# Selected configuration interaction with a rigorous bound on everything left out: one C=S bond and one C–H σ bond of the cation CC=[SH+]

The cation C₂H₅S⁺ (SMILES CC=[SH+], with its heavy atoms numbered from the left). Bond lengths in Å: C2–S 1.64; C2–H7 1.09. We keep 6 electrons in 6 localized RHF/cc-pVDZ orbitals, and freeze the other 26. Filled in the mean field: 1 = σ(C2–S), 2 = σ(C2–H7), 3 = π(C2–S). Empty: 4 = π*(C2–S), 5 = σ*(C2–S), 6 = σ*(C2–H7). The exchange integrals (pq|pq) listed below are rounded up, to keep the repulsion positive.

H = Σ h_pq E_pq + ½ Σ (pq|rs) (E_pq E_rs − δ_qr E_ps), where E_pq = a†_p↑ a_q↑ + a†_p↓ a_q↓. It is defined by these rounded integrals, in millihartree, with h_pq = h_qp and (pq|rs) = (qp|rs) = (rs|pq). Any others are zero.
h11 = −3460, h22 = −3098, h33 = −2536, h44 = −2543, h55 = −2378, h66 = −2139, h12 = −161, h15 = −211, h16 = −37, h25 = −73, h26 = −282, h34 = −215, h56 = −39
(11|11) = 691, (11|22) = 413, (11|33) = 446, (11|44) = 467, (11|55) = 561, (11|66) = 402, (22|22) = 717, (22|33) = 299, (22|44) = 455, (22|55) = 393, (22|66) = 645, (33|33) = 426, (33|44) = 367, (33|55) = 413, (33|66) = 287, (44|44) = 500, (44|55) = 441, (44|66) = 433, (55|55) = 517, (55|66) = 382, (66|66) = 642
(12|12) = 17, (13|13) = 47, (14|14) = 25, (15|15) = 124, (16|16) = 18, (23|23) = 8, (24|24) = 36, (25|25) = 19, (26|26) = 154, (34|34) = 88, (35|35) = 24, (36|36) = 5, (45|45) = 30, (46|46) = 24, (56|56) = 19
(11|12) = 13, (11|15) = 56, (11|16) = −3, (11|25) = 26, (11|26) = 96, (11|34) = 39, (11|56) = −1, (22|12) = 23, (22|15) = 103, (22|16) = 28, (22|25) = 1, (22|26) = 16, (22|34) = 102, (22|56) = 7, (33|12) = 5, (33|15) = −25, (33|16) = −2, (33|25) = 17, (33|26) = 47, (33|34) = −36, (33|56) = 2, (44|12) = 12, (44|15) = 89, (44|16) = 2, (44|25) = 6, (44|26) = 103, (44|34) = 83, (44|56) = −8, (55|12) = 10, (55|15) = 44, (55|16) = −3, (55|25) = 17, (55|26) = 91, (55|34) = 22, (55|56) = −4, (66|12) = 13, (66|15) = 103, (66|16) = 21, (66|25) = −4, (66|26) = −15, (66|34) = 95, (66|56) = 2
(12|15) = 9, (12|16) = 14, (12|25) = 14, (12|26) = 9, (12|34) = 7, (12|56) = 13, (13|14) = 16, (13|23) = 5, (13|24) = 15, (13|35) = −13, (13|36) = 3, (13|45) = 29, (13|46) = 10, (14|23) = 7, (14|24) = 14, (14|35) = 14, (14|36) = 5, (14|45) = 21, (14|46) = 11, (15|16) = 1, (15|25) = −2, (15|26) = 44, (15|34) = 78, (15|56) = −6, (16|25) = 12, (16|26) = −6, (16|34) = 3, (16|56) = 16, (23|24) = 15, (23|35) = 3, (23|36) = 5, (23|45) = 5, (23|46) = 11, (24|35) = 3, (24|36) = 10, (24|45) = 13, (24|46) = 25, (25|26) = 6, (25|34) = −4, (25|56) = 15, (26|34) = 33, (26|56) = −9, (34|56) = −4, (35|36) = 2, (35|46) = 3, (36|45) = 4, (36|46) = 10, (45|46) = 10

Proved bounds are rounded outwards, and the gaps between them come from the printed numbers. Means, estimates and other approximate numbers below are rounded one at a time, so a list of them can miss its exact total in the last digit, and one that shows as zero may just be small.

Let E be the lowest energy of 6 electrons with total spin 0. Diagonalizing H among a few configurations gives an upper bound, and second-order perturbation theory estimates what the others add. The aim is to turn that estimate into a lower bound, without using any matrix element between two of the others. Write n1 = E_11, T12 = E_12 + E_21 and so on.

## A cheap bound that depends only on the occupations

Let δn = n − (2, 2, 2, 0, 0, 0), and let X_pq be δn_p for p = q and T_pq for p < q. Let W = ½ Σ (pq|rs) X_pq X_rs, summed over p ≤ q and r ≤ s. Then H − W is a one-electron operator, which is h plus the mean field's Hartree potential, less its Hartree energy and the self-interaction ½ Σ (pr|rq) E_pq:
H − W = −12359 − 821 δn1 − 715.5 δn2 − 493 δn3 − 316.5 δn4 − 10.5 δn5 + 98 δn6 − 102.5 T12 − 12 T15 − 8.5 T16 − 2 T25 + 6 T26 − 49 T34 − 31.5 T56
Completing the square on each T in W leaves a screened repulsion between the δn alone. Rounded, with its diagonal lowered until an exact Cholesky factorization shows that W − W′ is a sum of squares, it is
W′ = 275 δn1² + 266 δn2² + 183.5 δn3² + 184.5 δn4² + 214.5 δn5² + 234 δn6² + 391 δn1 δn2 + 394 δn1 δn3 + 365 δn1 δn4 + 456 δn1 δn5 + 388 δn1 δn6 + 351 δn2 δn3 + 357 δn2 δn4 + 379 δn2 δn5 + 475 δn2 δn6 + 359 δn3 δn4 + 366 δn3 δn5 + 346 δn3 δn6 + 361 δn4 δn5 + 352 δn4 δn6 + 378 δn5 δn6
Squaring a_p ± a_q and its adjoint shows that ±T_pq is at most n_p + n_q, at most 4 − n_p − n_q, and so at most 2. Bound each T in H − W by the first of these if the mean field puts fewer than two electrons in p and q, by the second if it puts more, and otherwise by 2. Then H ≥ M, where
M = −12514 − 718.5 δn1 − 613 δn2 − 493 δn3 − 316.5 δn4 − 42 δn5 + 66.5 δn6 + W′

From here on, write the occupations in a row, and measure energies from that of the mean-field determinant 222000, which is −11866. M is −648 there, so it is a poor bound by itself. But it is positive for most occupations, and only eight of the 141 ways to occupy the orbitals with this spin have M ≤ 0:
222000: −648, 221100: −462.5, 221010: −165, 221001: −17, 220200: −259, 212100: −258, 211200: −68.5, 122100: −151.5

## Completing the square on the coupling

Let P project on some chosen occupations, with all their spin couplings, and Q on the rest. Take an energy L below the M of all the rest, and let D = Q (M − L) Q and C = Q H P. Then
H − L = (D + C)† D⁻¹ (D + C) + Q (H − M) Q + [P (H − L) P − C† D⁻¹ C].
The first two terms are nonnegative, so E ≥ L whenever the small matrix in brackets is. That matrix is second-order perturbation theory, with M in its denominators in place of the true energies. In each round below, the matrix in brackets was checked to be positive in exact arithmetic, and the upper bound, which is the lowest eigenvalue of PHP rounded up, was checked too. We stop if the two bounds differ by less than 1 millihartree plus 12% of the upper bound's size. Start with P as the occupations just listed.

## Round 1

P has eight states. The upper bound is −11.1, and the highest L that works is −132.8. The lowest eigenvector x of the matrix in brackets has its main weights of about 0.94 on 222000 and 0.06 on 221100.
For the main occupations outside P, the table shows the length v of the part of Hx that has them, the mean energy H̄ of that part, and how much it lowers the energy of x in perturbation theory and in the bound. The table has up to ten of them, those for which its last column is largest.

| occupations | v | H̄ | M | v²/(H̄ − L) | v²/(M − L) |
| --- | --- | --- | --- | --- | --- |
| 220020 | 21.1 | 1067 | 382 | 0.4 | 0.9 |
| 212001 | 14.5 | 997 | 56.5 | 0.2 | 1.1 |
| 211101 | 70.4 | 1309 | 242 | 3.4 | 13.2 |
| 202200 | 29.3 | 1205 | 319 | 0.6 | 1.9 |
| 202002 | 149.2 | 1755 | 811 | 11.8 | 23.6 |
| 201102 | 36.7 | 2114 | 996.5 | 0.6 | 1.2 |
| 122010 | 30.2 | 991 | 62 | 0.8 | 4.7 |
| 121110 | 165.4 | 1350 | 271.5 | 18.4 | 67.7 |
| 112011 | 76.3 | 1954 | 768.5 | 2.8 | 6.5 |
| 022020 | 120.1 | 1820 | 839 | 7.4 | 14.8 |

Summed over everything outside P, with unrounded values, the energy of x is lowered by about 48.2 in perturbation theory and by 139.8 in the bound.
In the table, the difference is largest for 202002 and 121110, so move those into P.

## Round 2

P has eleven states. The upper bound is −38.0, and the highest L that works is −79.9. The lowest eigenvector x of the matrix in brackets has its main weights of about 0.94 on 222000, 0.02 on 221100 and 0.02 on 220200.

| occupations | v | H̄ | M | v²/(H̄ − L) | v²/(M − L) |
| --- | --- | --- | --- | --- | --- |
| 220020 | 24.4 | 1067 | 382 | 0.5 | 1.3 |
| 212001 | 13.2 | 997 | 56.5 | 0.2 | 1.3 |
| 211110 | 21.8 | 1072 | 199 | 0.4 | 1.7 |
| 211101 | 51.7 | 1257 | 242 | 2.0 | 8.3 |
| 202200 | 28.6 | 1205 | 319 | 0.6 | 2.1 |
| 122010 | 21.4 | 991 | 62 | 0.4 | 3.2 |
| 120210 | 32.1 | 1733 | 499 | 0.6 | 1.8 |
| 112011 | 66.2 | 1932 | 768.5 | 2.2 | 5.2 |
| 022020 | 110.1 | 1820 | 839 | 6.4 | 13.2 |
| 020220 | 31.9 | 2548 | 1324 | 0.4 | 0.7 |

Summed over everything outside P, with unrounded values, the energy of x is lowered by about 16.0 in perturbation theory and by 43.9 in the bound.
In the table, the difference is largest for 211101, 202200, 122010, 112011 and 022020, so move those into P.

## Round 3

P has 18 states. The upper bound is −49.4, and the highest L that works is −62.0. The lowest eigenvector x of the matrix in brackets has its main weights of about 0.94 on 222000 and 0.02 on 220200.

| occupations | v | H̄ | M | v²/(H̄ − L) | v²/(M − L) |
| --- | --- | --- | --- | --- | --- |
| 220020 | 21.6 | 1067 | 382 | 0.4 | 1.1 |
| 212001 | 8.9 | 997 | 56.5 | 0.1 | 0.7 |
| 211110 | 20.8 | 1071 | 199 | 0.4 | 1.7 |
| 210201 | 20.3 | 1742 | 445.5 | 0.2 | 0.8 |
| 200202 | 32.7 | 2489 | 1200 | 0.4 | 0.8 |
| 120210 | 46.7 | 1733 | 499 | 1.2 | 3.9 |
| 112200 | 14.3 | 1016 | 276.5 | 0.2 | 0.6 |
| 101112 | 34.2 | 3094 | 1734.5 | 0.4 | 0.7 |
| 022200 | 18.8 | 1375 | 534 | 0.2 | 0.6 |
| 020220 | 39.6 | 2548 | 1324 | 0.6 | 1.1 |

Summed over everything outside P, with unrounded values, the energy of x is lowered by about 5.4 in perturbation theory and by 14.7 in the bound.
In the table, the difference is largest for 220020, 212001, 211110, 210201 and 120210, so move those into P.

## Round 4

P has 24 states. The upper bound is −51.0, and the highest L that works is −56.4. The lowest eigenvector x of the matrix in brackets has its main weights of about 0.95 on 222000 and 0.02 on 220200.

Summed over everything outside P, with unrounded values, the energy of x is lowered by about 2.6 in perturbation theory and by 5.6 in the bound.
The two bounds are now close, so stop here.

## Result

So −11922.4 ≤ E ≤ −11917.0 is proved for this Hamiltonian. The window is 5.4 millihartree wide, against the 51 by which the upper bound lies below the mean-field determinant. Diagonalizing in floating point gives E ≈ −11919.5, which isn't part of the proof.